Classical Heisenberg spins on the pyrochlore lattice, with J₁, J₃, J₃′ and J₄

The infinite pyrochlore lattice has sites (0,0,0), (1,1,0), (1,0,1), (0,1,1), repeated with periods (2,2,0), (2,0,2) and (0,2,2), with metric R² = x² + y² + z². Each site has a classical unit vector S in three dimensions, and H = Σ J Sᵢ·Sⱼ, counting each pair once, with couplings labelled by symmetry class.

class | R² | example | pairs per site
1 | 2 | (0,0,0) to (1,1,0) | 3
3 | 8 | (0,0,0) to (−2,2,0), no site at its midpoint | 3
3′ | 8 | (0,0,0) to (2,2,0), a site at its midpoint | 3
4 | 10 | (0,0,0) to (−3,1,0) | 6

Bound the ground-state energy per site, E₀, for (J₁, J₃, J₃′, J₄) = (10, 1, −1, 1), (12, 4, 8, 1), (5, −1, 2, −1) and (6, 1, −1, −1).

Decimal bounds are rounded outwards (lower ones down, upper ones up). The field that saturates the spins is rounded up, and gaps come from the printed bounds.

The Luttinger–Tisza method relaxes |S| = 1 on every site to ⟨|S|²⟩ = 1 on average. The energy is then a quadratic form in Fourier modes, so E₀ ≥ min λ(k), where λ is the lowest eigenvalue of Λ = ½ Σ J e^(ik·r), summed over the separations r from one sublattice to another. Here k·r = ux + vy + wz, and the sublattices are those of (0,0,0), (0,1,1), (1,0,1) and (1,1,0). The nonzero upper entries are
Λ₁₁ = J₃(cos(2u−2w) + cos(2u−2v) + cos(2v−2w)) + J₃′(cos(2u+2v) + cos(2u+2w) + cos(2v+2w))
Λ₁₂ = J₁ cos(v+w) + J₄(cos(3v−w) + cos(v−3w))
Λ₁₃ = J₁ cos(u+w) + J₄(cos(3u−w) + cos(u−3w))
Λ₁₄ = J₁ cos(u+v) + J₄(cos(3u−v) + cos(u−3v))
Λ₂₂ = J₃(cos(2u+2v) + cos(2u+2w) + cos(2v−2w)) + J₃′(cos(2u−2w) + cos(2u−2v) + cos(2v+2w))
Λ₂₃ = J₁ cos(u−v) + J₄(cos(3u+v) + cos(u+3v))
Λ₂₄ = J₁ cos(u−w) + J₄(cos(3u+w) + cos(u+3w))
Λ₃₃ = J₃(cos(2u+2v) + cos(2u−2w) + cos(2v+2w)) + J₃′(cos(2u+2w) + cos(2u−2v) + cos(2v−2w))
Λ₃₄ = J₁ cos(v−w) + J₄(cos(3v+w) + cos(v+3w))
Λ₄₄ = J₃(cos(2u+2w) + cos(2u−2v) + cos(2v+2w)) + J₃′(cos(2u+2v) + cos(2u−2w) + cos(2v−2w))

Symmetric points of the zone, with some exact eigenvalues, are:
k₁ = (0°, 0°, 0°): 3J₃ + 3J₃′ − J₁ − 2J₄ (×3), 3J₁ + 3J₃ + 3J₃′ + 6J₄
k₂ = (90°, 0°, 0°): −J₁ − J₃ − J₃′ − 2J₄ (×2), J₁ − J₃ − J₃′ + 2J₄ (×2)
k₃ = (90°, 45°, 0°): −J₁ − J₃ − J₃′ (×2), J₁ − J₃ − J₃′ (×2)
k₄ = (45°, 45°, 45°): 2J₁ − J₃ + J₃′ − 4J₄, 3J₃ − 3J₃′, J₃′ + 2J₄ − J₁ − J₃ (×2)

For (10, 1, −1, 1), in terms of each class's mean C = ⟨Sᵢ·Sⱼ⟩, the energy per site is E = 30C₁ + 3C₃ − 3C₃′ + 6C₄ ≥ −42. A squared sum of the spins a, b, c, … of a cluster is never negative, and averaging it over the cluster's symmetry images constrains these means. Brackets give the classes of its pairs. Elaborate squares can do better than simple ones, but are listed only where they match the best bound from λ.
On the regular tetrahedron a (0,0,0), b (1,1,0), c (1,0,1), d (0,1,1) [all pairs in class 1], ⟨|a + b + c + d|²⟩ = 4 + 12C₁, so L₁ = 1 + 3C₁ ≥ 0.
On the regular tetrahedron a (0,0,0), b (2,2,0), c (2,0,2), d (0,2,2) [bc, bd, cd in class 3; ab, ac, ad in 3′], ⟨|b + c + d − a|²⟩ = 4 + 6C₃ − 6C₃′, so L₂ = 2 + 3C₃ − 3C₃′ ≥ 0.
On the tetrahedron a (0,0,0), b (−3,1,0), c (−3,0,1), d (0,1,1) [ad, bc in 1; ab, ac, bd, cd in 4], ⟨|a + b + c + d|²⟩ = 4 + 4C₁ + 8C₄, so L₃ = 1 + C₁ + 2C₄ ≥ 0. So E + 14 = 9L₁ + L₂ + 3L₃ ≥ 0.
In floating point, λ = −12, −12, −10, −10 at the symmetric points. The least found is −12, at k₁ and k₂. A grid of N steps along each reciprocal period misses at most B(2π/N)²/8, where B sums bounds on Λ's second derivatives in those phases. With B = 36, the grids N = 8, 64, 256 (refined only where needed, in interval arithmetic) each have the least λ = −12, and so prove E₀ ≥ −14.8, −12.044, −12.0028, in 10 s.
Collinear spins at azimuth k·r + φ on the site at r (one φ for each sublattice), with k = (0°, 0°, 0°), φ = (0°, 180°, 180°, 0°), all at polar angle 90° (as whenever none is given), have C = (−1/3, 1, 1, −1/3) and E = −12. So −12.0028 ≤ E₀ ≤ −12. Relative to the size of the upper bound, the gaps were 250% (bonds), 17% (squares) and 0.023% (Luttinger–Tisza, all from the grid and rounding). The lower bound used only ⟨|S|²⟩ = 1, so it holds for every mode. The uniform mode has eigenvalue 36, so at magnetization M, E ≥ −12.0028 + 48.0028M², and a field h ≥ 96.01, which adds −hM, saturates the spins.

For (12, 4, 8, 1), E = 36C₁ + 12C₃ + 24C₃′ + 6C₄ ≥ −78.
On the sites of L₂, L₄ = ⟨|2a + b + c + d|²⟩ = 7 + 6C₃ + 12C₃′ ≥ 0. So E + 28 = 11L₁ + 3L₃ + 2L₄ ≥ 0.
Here λ = 22, −26, −24, −12 at the symmetric points. The least found is −26.0243, at k = (90°, 8.4°, 8.4°). With B = 207/2, the grids N = 8, 64, 8192 have the least λ = −26, −26.0243, −26.0243, and so prove E₀ ≥ −34.0, −26.15, −26.0244, in 6 s.
Coplanar spins with k = (90°, 0°, 0°), φ = (0°, 180°, 180°, 0°) have C = (−1/3, −1/3, −1/3, −1/3) and E = −26. So −26.0244 ≤ E₀ ≤ −26. The gaps were 200% (bonds), 7.7% (squares) and 0.094% (Luttinger–Tisza).

For (5, −1, 2, −1), E = 15C₁ − 3C₃ + 6C₃′ − 6C₄ ≥ −30.
On a (3,−1,0), b (0,0,0), c (1,1,0), d (2,2,0), e (1,0,1) [bc, be, cd, ce in 1; ae, de in a further class 2, with R² = 6; ac in 3; bd in 3′; ab, ad in 4], ⟨|b + 2c + d + e − a|²⟩ = 8 + 14C₁ − 4C₃ + 2C₃′ − 4C₄, so L₅ = 4 + 7C₁ − 2C₃ + C₃′ − 2C₄ ≥ 0.
On (0,0,0), (1,1,0), (2,2,0) [ab, bc in 1; ac in 3′], L₆ = ⟨|a + b + c|²⟩ = 3 + 4C₁ + 2C₃′ ≥ 0.
On a (3,−1,0), b (0,0,0), c (1,1,0), d (2,2,0), e (2,0,2) [bc, cd in 1; ae, ce in 2; ac, de in 3; bd, be in 3′; ab, ad in 4], ⟨|2b + c + d + e − a|²⟩ = 8 + 6C₁ + 8C₃′ − 6C₄, so L₇ = 4 + 3C₁ + 4C₃′ − 3C₄ ≥ 0. So E + 131/12 = (1/6)L₁ + (3/2)L₅ + (1/4)L₆ + L₇ ≥ 0.
Here λ = 0, −4, −6, −9 at the symmetric points. The least found is −9, at k₄. With B = 135/4, the grids N = 8, 64, 8192 each have the least λ = −9, and so prove E₀ ≥ −11.7, −9.041, −9.0001, in 0.9 s.
Coplanar spins with k = (0°, 58.1°, 58.1°), φ = (0°, 0°, 120°, −120°) have C = (−0.333064, −0.229361, −0.229361, 0.055031) and E ≤ −6.0142. Coplanar spins, optimized in the 32-site cell with periods (4,4,0), (4,0,4), (0,4,4) (directions not listed), have C = (0, 1, −1, 0) and E = −9. So −9.0001 ≤ E₀ ≤ −9. The gaps were 233% (bonds), 21% (squares) and 0.0011% (Luttinger–Tisza, all from the grid and rounding).

For (6, 1, −1, −1), E = 18C₁ + 3C₃ − 3C₃′ − 6C₄ ≥ −30.
On the sites of L₃, ⟨|a − b − c + d|²⟩ = 4 + 4C₁ − 8C₄, so L₈ = 1 + C₁ − 2C₄ ≥ 0. So E + 10 = 5L₁ + L₂ + 3L₈ ≥ 0.
Here λ = −4, −4, −6, −10 at the symmetric points. The least found is −10, at k₄.
Coplanar spins with k = (69.2°, 38°, 38°), φ = (0°, 180°, 58.8°, −58.8°) have C = (−0.3162985, −0.1010971, −0.1010971, 0.1260705) and E ≤ −6.4497. Noncoplanar spins with k = (45°, 45°, 45°), φ = (0°, 0°, −120°, 120°) and polar angles (180°, 77.2°, 77.2°, 77.2°) have C = (−0.32396, 0.04908, 0.52454, 0.15150) and E ≤ −8.1666. Coplanar spins with periods (2,0,2), (2,4,−2), (−2,4,2), pointing along [−1,0,0] at (0,0,0), (2,2,0), (5,1,0), (1,3,2); [1,0,0] at (1,1,0), (4,0,0), (0,2,2), (3,3,0); [0,1,0] at (1,0,1), (4,1,1), (2,3,1), (1,2,3); [0,−1,0] at (0,1,1), (5,0,1), (3,2,1), (0,3,3), have C = (−1/3, −1/3, 1/3, 1/3) and E = −10. So E₀ = −10. The gaps were 200% (bonds) and 0 (squares).